Stretching zero-point energy of (fluoromethyl)arsine

Consider the 6 bonds of (fluoromethyl)arsine (SMILES FC[AsH2]), with the dihedral F–C–As–(lone pair) near 50°, leaving out all other motion: 1 is C–F (1.377 Å, a = 2.01 Å⁻¹); 2 is C–As (2.008 Å, a = 1.52 Å⁻¹); 3 is C–H (1.101 Å, a = 1.97 Å⁻¹); 4 is C–H (1.103 Å, a = 1.97 Å⁻¹); 5 is As–H (1.534 Å, a = 1.53 Å⁻¹); 6 is As–H (1.532 Å, a = 1.53 Å⁻¹). With Δrᵢ a bond's extension and aᵢ its Morse parameter, let xᵢ = aᵢΔrᵢ ∈ ℝ, pᵢ = −i∂/∂xᵢ and yᵢ = 1 − exp(−xᵢ). Wilson's kinetic matrix and B3LYP/def2-SVP force constants, rounded and without couplings under 0.4%, give symmetric matrices g and f. In cm⁻¹, H = p·gp + y·fy, with

p·gp = 9.26p₁² + 3.77p₂² + 70.4(p₃² + p₄²) + 39.7(p₅² + p₆²) − 2.8p₁p₂ − 3.7(p₁p₃ + p₁p₄) − 3.1p₂p₃ − 2.6p₂p₄ − 3.6p₃p₄,
y·fy = 36200y₁² + 24700y₂² + 34100y₃² + 33700y₄² + 29700y₅² + 29900y₆² + 5600y₁y₂ + 2700y₁y₃ + 2800y₁y₄ + 300y₁y₆ + 740y₂y₄ + 400y₃y₄ − 260y₄y₆ − 310y₅y₆.

Bound its lowest eigenvalue E. All claims are about this model, not about experiment.

Bounds, including any figure marked "at least", are rounded outwards (lower ones down, upper ones up); within lower bounds, ε and d·η/2 are rounded up, and the bonds' energies down. The percentages below come from the printed numbers.

Uncoupled, each bond would be a Morse oscillator with energy √(gᵢᵢfᵢᵢ) − gᵢᵢ/4, in all 576.660 + 304.212 + 1531.800 + 1522.686 + 1075.934 + 1079.584 = 6090.876. Since |2gᵢⱼpᵢpⱼ| ≤ ε(gᵢᵢpᵢ² + gⱼⱼpⱼ²) for ε = |gᵢⱼ|/√(gᵢᵢgⱼⱼ), and likewise for f, paying for the cross terms leaves the shares (0.617, 0.587, 0.805, 0.821, 1, 1) of the gᵢᵢ and (0.821, 0.893, 0.955, 0.935, 0.994, 0.984) of the fᵢᵢ. So E ≥ 410.64 + 220.38 + 1344.34 + 1335.06 + 1072.67 + 1070.83 = 5453.92, and with one quantum in bond 2 the next level is at least 5891.36.

Completing a square with any vector field F(x) gives p·gp ≥ div F − F·g⁻¹F. Take F = N(y − η) for a matrix N with diagonal d, so that div F = Σdᵢ(1 − yᵢ), and put η = f⁻¹d/2. What remains is a quadratic form, and

E ≥ tr N − d·η/2 whenever f − Nᵀg⁻¹N ⪰ 0.

For N = diag(495.8, 207.7, 1464.6, 1463.9, 1083, 1085.6) that matrix has the pivots 7520, 11800, 1950, 51.2, 156, 9.67, and E ≥ 5800.6 − 52.61. The choice N = √(gf) makes the matrix vanish. Its trace is half the sum of the harmonic frequencies 584.9, 1147.7, 2168.6, 2182.1, 3053.9, 3121.2, which before their rounding is at least 6129.169. It has d = (571.09, 295.37, 1548.23, 1539.13, 1085.86, 1089.50) and η = (0.00572, 0.00499, 0.0223, 0.0225, 0.0184, 0.0184), whose unrounded values give d·η/2 ≤ 56.960.

From above, take the product of exp(−bᵢ(1 − mᵢ)xᵢ + bᵢyᵢ), with b = (62.52, 80.94, 22.01, 21.88, 27.35, 27.44) and means ⟨y⟩ = m = (0.00582, 0.00518, 0.0224, 0.0225, 0.0184, 0.0184). Its energy is 3017.38 (kinetic) + 3017.46 (variances) + 57.23 (m·fm). Ritz's method multiplies it by polynomials in y. Each distance below is to the best opposite bound, 6072.209 or 6072.271, relative to the anharmonic correction 56.960.

method | bound | distance | time
N diagonal | ≥ 5747.99 | 569% | 30 ms
N on bonds that meet (24 entries) | ≥ 6066.0 | 11% | 30 ms
N full (36 entries) | ≥ 6072.209 | 0.11% | 10 ms
degree 0 (1 function) | ≤ 6092.1 | 35% | 40 ms
degree 2 (28 functions) | ≤ 6072.85 | 1.1% | 40 ms
degree 4 (210 functions) | ≤ 6072.289 | 0.14% | 60 ms
degree 6 (924 functions) | ≤ 6072.272 | 0.11% | 80 ms
degree 8 (3003 functions) | ≤ 6072.271 | 0.11% | 200 ms

Temple's inequality cannot start, since 5891.36 is 181 below the trial energy. So 6072.209 ≤ E ≤ 6072.271 for (fluoromethyl)arsine, and the uncoupled value is too high by at least 18.

Forcing some entries of N to zero, and maximizing its trace again, shows what the 5 kinds of pair with the largest |NᵢⱼNⱼᵢ| are worth; the loss is the fall in the lower bound. Couplings are relative to the geometric mean of the diagonal, and the correlation of the y's is the Ritz state's.

pairs | bonds | in g | in f | correlation | loss
(2,3) | C–As, C–H | −0.095 | 0 | −0.034 | 65
(1,2) | C–F, C–As | −0.237 | 0.094 | −0.162 | 67
(1,4) | C–F, C–H | −0.072 | 0.040 | −0.050 | 27
(3,4) | C–H, C–H | −0.026 | 0.006 | −0.015 | 31
(1,3) | C–F, C–H | −0.072 | 0.038 | −0.050 | 29

For other masses, recalculate the full N, and the Ritz value at degree 8 with b and m adapted to the new g. A deuteron on bond 3 makes g₃₃ = 37.97 and 5666.094 ≤ E ≤ 5666.164. A deuteron on bond 4 makes g₄₄ = 37.97 and 5668.757 ≤ E ≤ 5668.826. A deuteron on bond 5 makes g₅₅ = 20.14 and 5764.677 ≤ E ≤ 5764.740. A deuteron on bond 6 makes g₆₆ = 20.14 and 5763.650 ≤ E ≤ 5763.713. In this model deuterium therefore prefers bond 3 (C–H), by at least 2.5 cm⁻¹.

Gaps and ratios use the printed bounds unless stated. Intermediate decimals and uncertified values are each rounded from full precision. The final lower bound is that of the full N, kept to eight decimals.